Rotating before bounding: the Majorana–Hubbard model on an open chain of six sites

The γᵢ are Hermitian, with γᵢγⱼ + γⱼγᵢ = 2δᵢⱼ, and act on 8 states, of both fermion parities. A string is a Hermitian product such as iγ₁γ₂, and squares to 1. Enclose the lowest eigenvalue E₀ of
  (a) H = −2iγ₁γ₂ + iγ₂γ₃ + iγ₃γ₄ − 2iγ₄γ₅ − 2iγ₅γ₆ − 2γ₁γ₂γ₃γ₄ + 2γ₂γ₃γ₄γ₅
  (b) H = −2iγ₁γ₂ − 2iγ₂γ₃ − 2iγ₃γ₄ − 2iγ₄γ₅ − 2iγ₅γ₆ + 3γ₁γ₂γ₃γ₄ + 3γ₂γ₃γ₄γ₅ + 3γ₃γ₄γ₅γ₆

Bounds, including intermediate ones, are rounded outwards (lower ones down, upper ones up). Percentages come from the rounded numbers as printed.

(a) A sum Σ aP of mutually anticommuting strings squares to Σ a², so it is at least −√(Σ a²). Splitting the terms into such groups,
  −2iγ₁γ₂ + iγ₂γ₃ ≥ −√(4 + 1) = −√5
  −2γ₁γ₂γ₃γ₄ − 2iγ₄γ₅ ≥ −√(4 + 4) = −2√2
  2γ₂γ₃γ₄γ₅ − 2iγ₅γ₆ ≥ −√(4 + 4) = −2√2
  iγ₃γ₄ ≥ −1
and E₀ ≥ −1 − 4√2 − √5 ≥ −8.8930.

A unitary U = exp(iθG/2) keeps the spectrum but changes this bound, so G and θ can be chosen to improve it. A string P that anticommutes with G becomes U†PU = cP + i·sPG, where c = cos θ and s = sin θ. G = γ₁γ₃γ₄γ₅ with c = 0.6, s = 0.8 sends
  −2iγ₁γ₂ → −(6i/5)γ₁γ₂ − 1.6γ₂γ₃γ₄γ₅, iγ₂γ₃ → (3i/5)γ₂γ₃ − 0.8γ₁γ₂γ₄γ₅, −2iγ₅γ₆ → −(6i/5)γ₅γ₆ − 1.6γ₁γ₃γ₄γ₆, −2γ₁γ₂γ₃γ₄ → −1.2γ₁γ₂γ₃γ₄ − (8i/5)γ₂γ₅, 2γ₂γ₃γ₄γ₅ → 1.2γ₂γ₃γ₄γ₅ − (8i/5)γ₁γ₂
and gives H′ = −(14i/5)γ₁γ₂ − 0.4γ₂γ₃γ₄γ₅ + (3i/5)γ₂γ₃ − 0.8γ₁γ₂γ₄γ₅ + iγ₃γ₄ − 2iγ₄γ₅ − (6i/5)γ₅γ₆ − 1.6γ₁γ₃γ₄γ₆ − 1.2γ₁γ₂γ₃γ₄ − (8i/5)γ₂γ₅.
G = γ₁γ₂γ₃γ₅ with c = 0.6, s = −0.8 sends
  −0.4γ₂γ₃γ₄γ₅ → −0.24γ₂γ₃γ₄γ₅ − (8i/25)γ₁γ₄, −0.8γ₁γ₂γ₄γ₅ → −0.48γ₁γ₂γ₄γ₅ − (16i/25)γ₃γ₄, iγ₃γ₄ → (3i/5)γ₃γ₄ − 0.8γ₁γ₂γ₄γ₅, −2iγ₄γ₅ → −(6i/5)γ₄γ₅ − 1.6γ₁γ₂γ₃γ₄, −(6i/5)γ₅γ₆ → −(18i/25)γ₅γ₆ + 0.96γ₁γ₂γ₃γ₆, −1.2γ₁γ₂γ₃γ₄ → −0.72γ₁γ₂γ₃γ₄ + (24i/25)γ₄γ₅
and gives H″ = −(14i/5)γ₁γ₂ − 0.24γ₂γ₃γ₄γ₅ − (8i/25)γ₁γ₄ + (3i/5)γ₂γ₃ − 1.28γ₁γ₂γ₄γ₅ − (i/25)γ₃γ₄ − (6i/25)γ₄γ₅ − 2.32γ₁γ₂γ₃γ₄ − (18i/25)γ₅γ₆ + 0.96γ₁γ₂γ₃γ₆ − 1.6γ₁γ₃γ₄γ₆ − (8i/5)γ₂γ₅.

Grouping again,
  −(14i/5)γ₁γ₂ + (3i/5)γ₂γ₃ − (8i/5)γ₂γ₅ ≥ −3.281
  −(8i/25)γ₁γ₄ − (i/25)γ₃γ₄ − (6i/25)γ₄γ₅ ≥ −0.402
  −2.32γ₁γ₂γ₃γ₄ + 0.96γ₁γ₂γ₃γ₆ − 1.6γ₁γ₃γ₄γ₆ ≥ −2.978
  −1.28γ₁γ₂γ₄γ₅ − 0.24γ₂γ₃γ₄γ₅ − (18i/25)γ₅γ₆ ≥ −1.489
so E₀ ≥ −8.15.

For an upper bound, use the original H and start from the state with iγ₁γ₂ = iγ₅γ₆ = 1, iγ₃γ₄ = −1. Apply U in turn for
  G = iγ₄γ₆, c₁ = 12/13, s₁ = 5/13
  G = iγ₁γ₅, c₂ = 24/25, s₂ = 7/25
Only products of the fixed strings have nonzero means in the starting state, so ⟨iγ₁γ₂⟩ = c₂ = 24/25, ⟨iγ₂γ₃⟩ = 0, ⟨iγ₃γ₄⟩ = −c₁ = −12/13, ⟨iγ₄γ₅⟩ = s₁c₂ = 24/65, ⟨iγ₅γ₆⟩ = ⟨γ₁γ₂γ₃γ₄⟩ = c₁c₂ = 288/325, ⟨γ₂γ₃γ₄γ₅⟩ = −c₁s₂ = −84/325. This gives ⟨H⟩ = −2·(24/25) − 12/13 − 2·(24/65) − 2·(288/325) − 2·(288/325) + 2·(−84/325) = −2484/325 ≤ −7.6430.

Hence −8.15 ≤ E₀ ≤ −7.6430, a gap of 6.6% of the trial energy's depth below the spectrum's mean (at 0). Numerically (uncertified) E₀ ≈ −7.6586, so the lower bound has 97% of the slack.

(b) Grouping the terms,
  −2iγ₂γ₃ − 2iγ₃γ₄ ≥ −√(4 + 4) = −2√2
  3γ₁γ₂γ₃γ₄ − 2iγ₄γ₅ ≥ −√(9 + 4) = −√13
  3γ₂γ₃γ₄γ₅ + 3γ₃γ₄γ₅γ₆ ≥ −√(9 + 9) = −3√2
  −2iγ₁γ₂ − 2iγ₅γ₆ ≥ −4 (term by term)
and E₀ ≥ −4 − 5√2 − √13 ≥ −14.6767.

G = iγ₂γ₆ with c = 0.6, s = 0.8 sends
  −2iγ₁γ₂ → −(6i/5)γ₁γ₂ + (8i/5)γ₁γ₆, −2iγ₂γ₃ → −(6i/5)γ₂γ₃ − (8i/5)γ₃γ₆, −2iγ₅γ₆ → −(6i/5)γ₅γ₆ + (8i/5)γ₂γ₅, 3γ₁γ₂γ₃γ₄ → 1.8γ₁γ₂γ₃γ₄ − 2.4γ₁γ₃γ₄γ₆, 3γ₂γ₃γ₄γ₅ → 1.8γ₂γ₃γ₄γ₅ + 2.4γ₃γ₄γ₅γ₆, 3γ₃γ₄γ₅γ₆ → 1.8γ₃γ₄γ₅γ₆ − 2.4γ₂γ₃γ₄γ₅
and gives H′ = −(6i/5)γ₁γ₂ + (8i/5)γ₁γ₆ − (6i/5)γ₂γ₃ − (8i/5)γ₃γ₆ − 2iγ₃γ₄ − 2iγ₄γ₅ − (6i/5)γ₅γ₆ + (8i/5)γ₂γ₅ + 1.8γ₁γ₂γ₃γ₄ − 2.4γ₁γ₃γ₄γ₆ − 0.6γ₂γ₃γ₄γ₅ + 4.2γ₃γ₄γ₅γ₆.
G = iγ₃γ₅ with c = 0.6, s = −0.8 sends
  −(6i/5)γ₂γ₃ → −(18i/25)γ₂γ₃ − (24i/25)γ₂γ₅, −(8i/5)γ₃γ₆ → −(24i/25)γ₃γ₆ − (32i/25)γ₅γ₆, −2iγ₃γ₄ → −(6i/5)γ₃γ₄ + (8i/5)γ₄γ₅, −2iγ₄γ₅ → −(6i/5)γ₄γ₅ − (8i/5)γ₃γ₄, −(6i/5)γ₅γ₆ → −(18i/25)γ₅γ₆ + (24i/25)γ₃γ₆, (8i/5)γ₂γ₅ → (24i/25)γ₂γ₅ − (32i/25)γ₂γ₃, 1.8γ₁γ₂γ₃γ₄ → 1.08γ₁γ₂γ₃γ₄ − 1.44γ₁γ₂γ₄γ₅, −2.4γ₁γ₃γ₄γ₆ → −1.44γ₁γ₃γ₄γ₆ + 1.92γ₁γ₄γ₅γ₆
and gives H″ = −(6i/5)γ₁γ₂ + (8i/5)γ₁γ₆ − 2iγ₂γ₃ − 2iγ₅γ₆ − (14i/5)γ₃γ₄ + (2i/5)γ₄γ₅ + 1.08γ₁γ₂γ₃γ₄ − 1.44γ₁γ₂γ₄γ₅ − 1.44γ₁γ₃γ₄γ₆ + 1.92γ₁γ₄γ₅γ₆ − 0.6γ₂γ₃γ₄γ₅ + 4.2γ₃γ₄γ₅γ₆.

Grouping again,
  −(6i/5)γ₁γ₂ − 0.6γ₂γ₃γ₄γ₅ ≥ −1.342
  −2iγ₂γ₃ − 1.44γ₁γ₃γ₄γ₆ + 4.2γ₃γ₄γ₅γ₆ ≥ −4.87
  −(14i/5)γ₃γ₄ − 1.44γ₁γ₂γ₄γ₅ + 1.92γ₁γ₄γ₅γ₆ ≥ −3.688
  1.08γ₁γ₂γ₃γ₄ + (2i/5)γ₄γ₅ ≥ −1.152
  (8i/5)γ₁γ₆ − 2iγ₅γ₆ ≥ −2.562
so E₀ ≥ −13.614.

For an upper bound, use the original H and start from the state with iγ₁γ₂ = iγ₃γ₄ = iγ₅γ₆ = 1. Apply U in turn for
  G = iγ₂γ₆, c₁ = 24/25, s₁ = 7/25
  G = iγ₃γ₅, c₂ = 12/13, s₂ = −5/13
  G = γ₂γ₄γ₅γ₆, c₃ = 24/25, s₃ = −7/25
Then ⟨iγ₁γ₂⟩ = c₁c₃ − s₁s₂s₃ = 7243/8125, ⟨iγ₂γ₃⟩ = −s₁s₂c₃ − c₁s₃ = 3024/8125, ⟨iγ₃γ₄⟩ = c₂c₃ = 288/325, ⟨iγ₄γ₅⟩ = −s₂ = 5/13, ⟨iγ₅γ₆⟩ = c₁c₂ = 288/325, ⟨γ₁γ₂γ₃γ₄⟩ = −c₁c₂ = −288/325, ⟨γ₂γ₃γ₄γ₅⟩ = −s₁c₃ − c₁s₂s₃ = −3024/8125, ⟨γ₃γ₄γ₅γ₆⟩ = −c₁c₃ + s₁s₂s₃ = −7243/8125. This gives ⟨H⟩ = −2·(7243/8125) − 2·(3024/8125) − 2·(288/325) − 2·(5/13) − 2·(288/325) + 3·(−288/325) + 3·(−3024/8125) + 3·(−7243/8125) ≤ −13.2904.

Hence −13.614 ≤ E₀ ≤ −13.2904, a gap of 2.4% of the trial energy's depth below the spectrum's mean (at 0). Numerically E₀ ≈ −13.2961, so the lower bound has 98% of the slack.